A sum of squares for two coupled anharmonic coordinates

(a) A particle in two dimensions has H = −∇² + V with V = x⁴/4 + y⁴ − xy²/2 (ħ²/2m = 1). E₀ is its lowest energy. Enclose E₀ between a sum of squares and a Gaussian.
(b) As in (a), with V = x⁴/4 + 4y⁴ − xy²/2.

Bounds are rounded outwards (lower ones down, upper ones up). Gaps and percentages come from the rounded numbers as printed.

(a) For any real vector field W, H = ΣAᵢ†Aᵢ + U with Aᵢ = ∂ᵢ + Wᵢ and U = V + div W − |W|². So E₀ ≥ min U.

W = (x/2, y/2) has div W = 1 and |W|² = x²/4 + y²/4, so
  U = x⁴/4 + y⁴ − xy²/2 − x²/4 − y²/4 + 1
    = (1/4)(x² − 7/10)² + (y² − x/4 − 7/40)² + (3/80)(x − 7/6)² + y²/10 + 191/240
and E₀ ≥ 191/240 > 0.795.

W = (x/2, y) has div W = 3/2 and |W|² = x²/4 + y², so
  U = x⁴/4 + y⁴ − xy²/2 − x²/4 − y² + 3/2
    = (1/4)(x² − 1)² + (y² − x/4 − 1/2)² + (3/16)(x − 2/3)² + 11/12
and E₀ ≥ 11/12 > 0.916.

W = (x/2 − 1/4, y) has div W = 3/2 and |W|² = x²/4 + y² − x/4 + 1/16, so
  U = x⁴/4 + y⁴ − xy²/2 − x²/4 − y² + x/4 + 23/16
    = (1/4)(x² − 7/10)² + (y² − x/4 − 1/2)² + 3x²/80 + 213/200
and E₀ ≥ 213/200 = 1.065.

W = (3x/5 − 2y²/5, y) has div W = 8/5 and |W|² = 4y⁴/25 − 12xy²/25 + 9x²/25 + y², so
  U = x⁴/4 + 21y⁴/25 − xy²/50 − 9x²/25 − y² + 8/5
    = (1/4)(x² − 37/50)² + (21/25)(y² − x/84 − 25/42)² + (83/8400)(x − 50/83)² + 964373/830000
and E₀ ≥ 964373/830000 > 1.161.

Upper bound. Let ψ² be Gaussian with variances (α, β) and mean (x₀, 0), so that its kinetic energy is 1/(4α) + 1/(4β). Here ⟨V⟩ = x₀⁴/4 + 3x₀²α/2 + 3α²/4 + 3β² − x₀β/2. With α = 2/3, β = 1/3 and x₀ = 0, E₀ ≤ (3/8 + 3/4) + (1/3 + 1/3) = 43/24 < 1.792.

So 1.161 ≤ E₀ ≤ 1.792, a gap of 37% of the zero-point energy (1.72). Numerically (uncertified) E₀ ≈ 1.7134. On the same scale the lower bounds 0.795, 0.916, 1.065 and 1.161 miss it by 53%, 46%, 38% and 32%, and the upper by 4.6%.

(b) W = (2x/3, 2y/3) has div W = 4/3 and |W|² = 4x²/9 + 4y²/9, so
  U = x⁴/4 + 4y⁴ − xy²/2 − 4x²/9 − 4y²/9 + 4/3
    = (1/4)(x² − y² − 8/9)² + (15/4)(y² − 5/27)² + (1/2)(xy − y/2)² + 3y²/8 + 979/972
and E₀ ≥ 979/972 > 1.00.

W = (x/2, 3y/2) has div W = 2 and |W|² = x²/4 + 9y²/4, so
  U = x⁴/4 + 4y⁴ − xy²/2 − x²/4 − 9y²/4 + 2
    = (1/4)(x² − y²/2 − 1/2)² + (63/16)(y² − 1/3)² + (1/4)(xy − y)² + 3/2
and E₀ ≥ 3/2 = 1.5.

W = (x/2 − 1/6, 5y/3) has div W = 13/6 and |W|² = x²/4 + 25y²/9 − x/6 + 1/36, so
  U = x⁴/4 + 4y⁴ − xy²/2 − x²/4 − 25y²/9 + x/6 + 77/36
    = (1/4)(x² − 3/5)² + 4(y² − x/16 − 25/72)² + (11/320)(x − 10/99)² + 34889/22275
and E₀ ≥ 34889/22275 > 1.56.

Upper bound. Here ⟨V⟩ = x₀⁴/4 + 3x₀²α/2 + 3α²/4 + 12β² − x₀β/2. With α = 1/2, β = 1/4 and x₀ = 0, E₀ ≤ (1/2 + 1) + (3/16 + 3/4) = 39/16 < 2.44.

So 1.56 ≤ E₀ ≤ 2.44, a gap of 37% of the zero-point energy (2.35). Numerically (uncertified) E₀ ≈ 2.346. On the same scale the lower bounds 1.00, 1.50 and 1.56 miss it by 57%, 36% and 33%, and the upper by 4.0%.